Rabi model with a Kerr term: bounds on ⟨a†a⟩

A doublet (σz = ±1, σ₊ = σ₋† = |↑⟩⟨↓|) couples to an untruncated oscillator a. In units of a's quantum,
H = a†a + 2.5σz + 0.1a†²a² + (a + a†)(σ₊ + σ₋).
Enclose ⟨a†a⟩ in the lowest of the states that H connects to |0,↓⟩ (no quanta).

Bounds are rounded outwards (lower ones down, upper ones up), and pivots are rounded down. Widths come from the printed numbers.

aσ₊ annihilates |0,↓⟩, and a†σ₊ and a†σ₋ alternately generate |0,↓⟩, |1,↑⟩, |2,↓⟩, |3,↑⟩, |4,↓⟩, …. In this chain d(n) = ⟨n|H|n⟩ and β(n) = ⟨n−1|H|n⟩², counting sites from 0.
|2j,↓⟩: d(2j) = 2j − 2.5 + 0.1(2j)(2j−1) = 0.4j² + 1.8j − 2.5, β(2j) = 2j.
|2j+1,↑⟩: d(2j+1) = (2j+1) + 2.5 + 0.1(2j+1)(2j) = 0.4j² + 2.2j + 3.5, β(2j+1) = 2j+1.
Thus d = −2.5, 3.5, −0.3, 6.1, 2.7, 9.5, 6.5, 13.7, … and β = 0, 1, 2, 3, 4, 5, 6, 7, ….

The lowest state is a trial state for H + εa†a, whose lowest level therefore obeys E(ε) ≤ E(0) + ε⟨a†a⟩. So E(0) is needed from above, and E(±ε) from below. The state ψ = (100, −19, 13, −3, 1) has Σψ² = 10540 and Σdψ² = −25000 + 1263.5 − 50.7 + 54.9 + 2.7 = −23729.6, and the links subtract 2(1900√1 + 247√2 + 39√3 + 3√4) ≥ 4645.7, so ⟨H⟩ ≤ (−23729.6 − 4645.7)/10540 ≤ −2.6921. Its own value of a†a, (361 + 338 + 27 + 4)/10540 ≈ 0.0693, is no bound.

For ε = 0.05, d(2j) = 0.4j² + 1.9j − 2.5 and d(2j+1) = 0.4j² + 2.3j + 3.55. For any weight q > 0, a link can lower the energy by at most qψ(n)² + (β/q)ψ(n−1)², by a completed square. So H ≥ diag R, with R(n) = d(n) − q(n) − β(n+1)/q(n+1) and q(0) = 0. The weights q(2j) = 2j and q(2j+1) = 2(2j+1) give
R(2j) = 0.4j² + 1.9j − 2.5 − 2j − 0.5 = 0.4j² − 0.1j − 3,
R(2j+1) = 0.4j² + 2.3j + 3.55 − 2(2j+1) − 1 = 0.4j² − 1.7j + 0.55.
Beyond site 4, R(n) ≥ R(5) = −1.25 ≥ x = −2.689, so there the pivots of H − x, eliminated inwards by p(n) = d(n) − x − β(n+1)/p(n+1), are at least q(n). From q(5) = 10, rounding down:
p(4): 5.589 − 5/10 → 5.089
p(3): 8.939 − 4/5.089 → 8.1529
p(2): 2.489 − 3/8.1529 → 2.121
p(1): 6.239 − 2/2.121 → 5.296
p(0): 0.189 − 1/5.296 → 0.0001
All are positive, so E(0.05) ≥ −2.689.

For ε = −0.05, d(2j) = 0.4j² + 1.7j − 2.5 and d(2j+1) = 0.4j² + 2.1j + 3.45. The same q gives R(2j) = 0.4j² − 0.3j − 3 and R(2j+1) = 0.4j² − 1.9j + 0.45. Beyond site 4, R(n) ≥ R(5) = −1.75 ≥ x = −2.6962, and from q(5) = 10:
p(4): 5.1962 − 5/10 → 4.6962
p(3): 8.6462 − 4/4.6962 → 7.7944
p(2): 2.2962 − 3/7.7944 → 1.9113
p(1): 6.1462 − 2/1.9113 → 5.0997
p(0): 0.1962 − 1/5.0997 → 0.0001
So E(−0.05) ≥ −2.6962.

Hence ⟨a†a⟩ ≥ (−2.689 + 2.6921)/0.05 = 0.062 and ⟨a†a⟩ ≤ (−2.6921 + 2.6962)/0.05 = 0.082. With more digits in the energies, and ⟨a†a⟩ ≈ 0.0724 as the scale:
last site kept | ε | lower | upper | width/⟨a†a⟩
2 | ±0.1 | −0.01 | 0.16 | 2.3
2 | ±0.01 | −0.69 | 0.85 | 21
2 | ±0.001 | −7.6 | 7.8 | 213
4 | ±0.1 | 0.066 | 0.081 | 0.21
4 | ±0.01 | 0.065 | 0.080 | 0.21
4 | ±0.001 | 0.01 | 0.14 | 1.8
8 | ±0.1 | 0.066 | 0.080 | 0.19
8 | ±0.01 | 0.0717 | 0.0731 | 0.019
8 | ±0.001 | 0.07236 | 0.07250 | 0.0019

The curvature −E″(0) ≈ 0.13 adds about 0.13|ε| to the width at small ε, while errors in the energies are divided by |ε|. From the row with last site 8 and ε = ±0.001, 0.07236 ≤ ⟨a†a⟩ ≤ 0.07250.